Quantum bond vibrations in a C₂₄H₁₄ skeleton with six six-membered rings

In a Su–Schrieffer–Heeger model without Coulomb terms, 24 π electrons in all, each of spin ½, move on 24 carbon atoms, bonded along 1–2–3–4–5–6–1, 3–10–9–8–7–4, 7–17–18–19–20–21–16–17, 8–14–15–16, 9–11–12–13–14, 13–24–23–22–15. The one-electron matrix h has −t on each of the 29 bonds, and each t is the coordinate of its own untruncated oscillator, with the potential (t − 1)²/κ and the quantum ω. In units of an unstrained bond's hopping, κ = 1 and ω = 0.05. Enclose the ground energy E, counted from the free oscillators' zero-point energy.

Bounds are rounded outwards (lower ones down, upper ones up), and both terms of a bond's energy are rounded so as to lower it. The tables' gaps come from the printed numbers.

At t = 1, det(x + h) = (x − 1)³(x + 1)³(x² − 2)(x¹⁶ − 24x¹⁴ + 233x¹² − 1179x¹⁰ + 3330x⁸ − 5195x⁶ + 4112x⁴ − 1341x² + 128). The occupied Hückel levels are −2.627, −2.221, −2.105, −1.778, −1.542, −1.414, −1.261, −1.000, −1.000, −1.000, −0.669, −0.398, which before rounding give −34.031. A Lewis structure that doubles 1–2, 3–10, 4–7, 5–6, 8–9, 11–12, 13–24, 14–15, 16–21, 17–18, 19–20, 22–23, at t = 2, gives E ≤ −12·3 = −36.

At any geometry the electrons' energy is at least −tr|X|, with X = h − μ, and tr|X| ≤ tr(A + XA⁻¹X)/2 for every matrix A > 0. That is quadratic in the t's, so H lies above a set of softened harmonic oscillators. For μ = 0 and a diagonal A, each atom adds −A/2. A bond gains −ct², with c the mean of 1/A on its two atoms, and its ground energy is −c/(1 − κc) + (ω/2)(√(1 − κc) − 1).
A = 2.6, as in McClelland's bound, gives E ≥ −24·1.3 − 29(0.625 + 0.0054) = −49.4816. Better, take A = 2.4 on the 14 atoms with two bonds and 2.8 on the ten atoms with three bonds:
nine bonds of type 2–2: c = 5/12, 1 − κc = 7/12, energy −0.7143 − 0.006
ten bonds of type 2–3: c = 65/168, 1 − κc = 103/168, energy −0.6311 − 0.0055
ten bonds of type 3–3: c = 5/14, 1 − κc = 9/14, energy −0.5556 − 0.005
So E ≥ −(14·2.4 + 10·2.8)/2 − 9·0.7203 − 10·0.6366 − 10·0.5606 = −49.2547.

From above, relaxing the bonds to t = 1 + κp, with p the bond order, moves the levels to −4.06, −3.52, −3.35, −2.87, −2.50, −2.22, −2.02, −1.67, −1.63, −1.55, −1.14, −0.78, at an elastic cost of 10.307. From the unrounded levels, that determinant gives E ≤ −44.278, and mixing in states with one phonon and one electron–hole pair gives E ≤ −44.337 (40 ms). The unrounded levels' HOMO–LUMO gap goes from 0.797 to 1.553. The tables give upper minus lower bound relative to the upper bound's gain over Hückel, here 10.306. The choice A = |X|, with μ at the Fermi level, makes the inequality exact at one geometry. At the relaxed one its diagonal is 2.21, 2.14, 2.49, 2.44, 2.16, 2.19, 2.36, 2.42, 2.47, 2.02, 2.15, 2.15, 2.46, 2.43, 2.44, 2.43, 2.45, 2.16, 2.21, 2.20, 2.17, 2.12, 2.22, 2.12. The first two rows are worked above, and each later bound is a separate certificate with a full matrix A.
A | E ≥ | gap
a number | −49.4816 | 50%
by number of bonds | −49.2547 | 48%
|X| with every t ≈ 1.59 | −44.885 | 5.3%
|X| at the relaxed geometry | −44.516 | 1.7%
optimized (10 ms) | −44.514 | 1.7%

At the relaxed geometry the comparison potential touches the true one and is convex, so for classical nuclei that geometry is the global minimum (to 10⁻⁶ in energy). The optimized A leaves frequencies of 0.52 to 0.80 times ω. Against the determinant it loses 0.236, 0.66% of that in the potential's minimum and 99.34% in zero-point energy, while the phonon admixture gains 0.059. Uncertified:
bonds | Hückel p | relaxed t | mean t in the lower bound
1–2 | 0.73 | 1.77 | 1.76
1–6 | 0.60 | 1.55 | 1.55
2–3 | 0.55 | 1.52 | 1.52
3–4 | 0.51 | 1.54 | 1.54
3–10 | 0.57 | 1.56 | 1.56
4–5 | 0.57 | 1.53 | 1.54
4–7 | 0.51 | 1.51 | 1.51
5–6 | 0.72 | 1.76 | 1.75
7–8 | 0.58 | 1.62 | 1.61
7–17 | 0.45 | 1.40 | 1.41
8–9 | 0.49 | 1.49 | 1.49
8–14 | 0.51 | 1.46 | 1.46
9–10 | 0.63 | 1.68 | 1.67
9–11, 12–13 | 0.49 | 1.42 | 1.42
11–12 | 0.78 | 1.84 | 1.83
13–14 | 0.53 | 1.56 | 1.55
13–24 | 0.59 | 1.62 | 1.61
14–15 | 0.54 | 1.56 | 1.56
15–16 | 0.44 | 1.39 | 1.39
15–22 | 0.61 | 1.63 | 1.62
16–17 | 0.55 | 1.59 | 1.58
16–21 | 0.60 | 1.60 | 1.60
17–18 | 0.59 | 1.59 | 1.59
18–19 | 0.70 | 1.71 | 1.71
19–20 | 0.63 | 1.61 | 1.61
20–21 | 0.69 | 1.71 | 1.70
22–23 | 0.66 | 1.66 | 1.66
23–24 | 0.67 | 1.67 | 1.67

one change | range of relaxed t | E ≥, relaxed A | E ≥, optimized A | E ≤ | gap
ω = 0.03 | as above | −44.421 | −44.420 | −44.314 | 1.0%
ω = 0.3 | as above | −45.700 | −45.649 | −44.588 | 10%
ω = 0.5 | as above | −46.648 | −46.515 | −44.753 | 16%
ω = 1 | as above | −49.017 | −48.559 | −45.085 | 31%
κ = 0.1 | 1.04 to 1.08 | −35.082 | −35.082 | −35.059 | 2.2%
κ = 0.2 | 1.09 to 1.16 | −36.132 | −36.132 | −36.088 | 2.1%
κ = 0.3 | 1.13 to 1.24 | −37.181 | −37.181 | −37.117 | 2.1%
κ = 1.2 | 1.45 to 2.03 | −46.614 | −46.612 | −46.407 | 1.7%
κ = 1.5 | 1.54 to 2.31 | −49.766 | −49.763 | −49.521 | 1.6%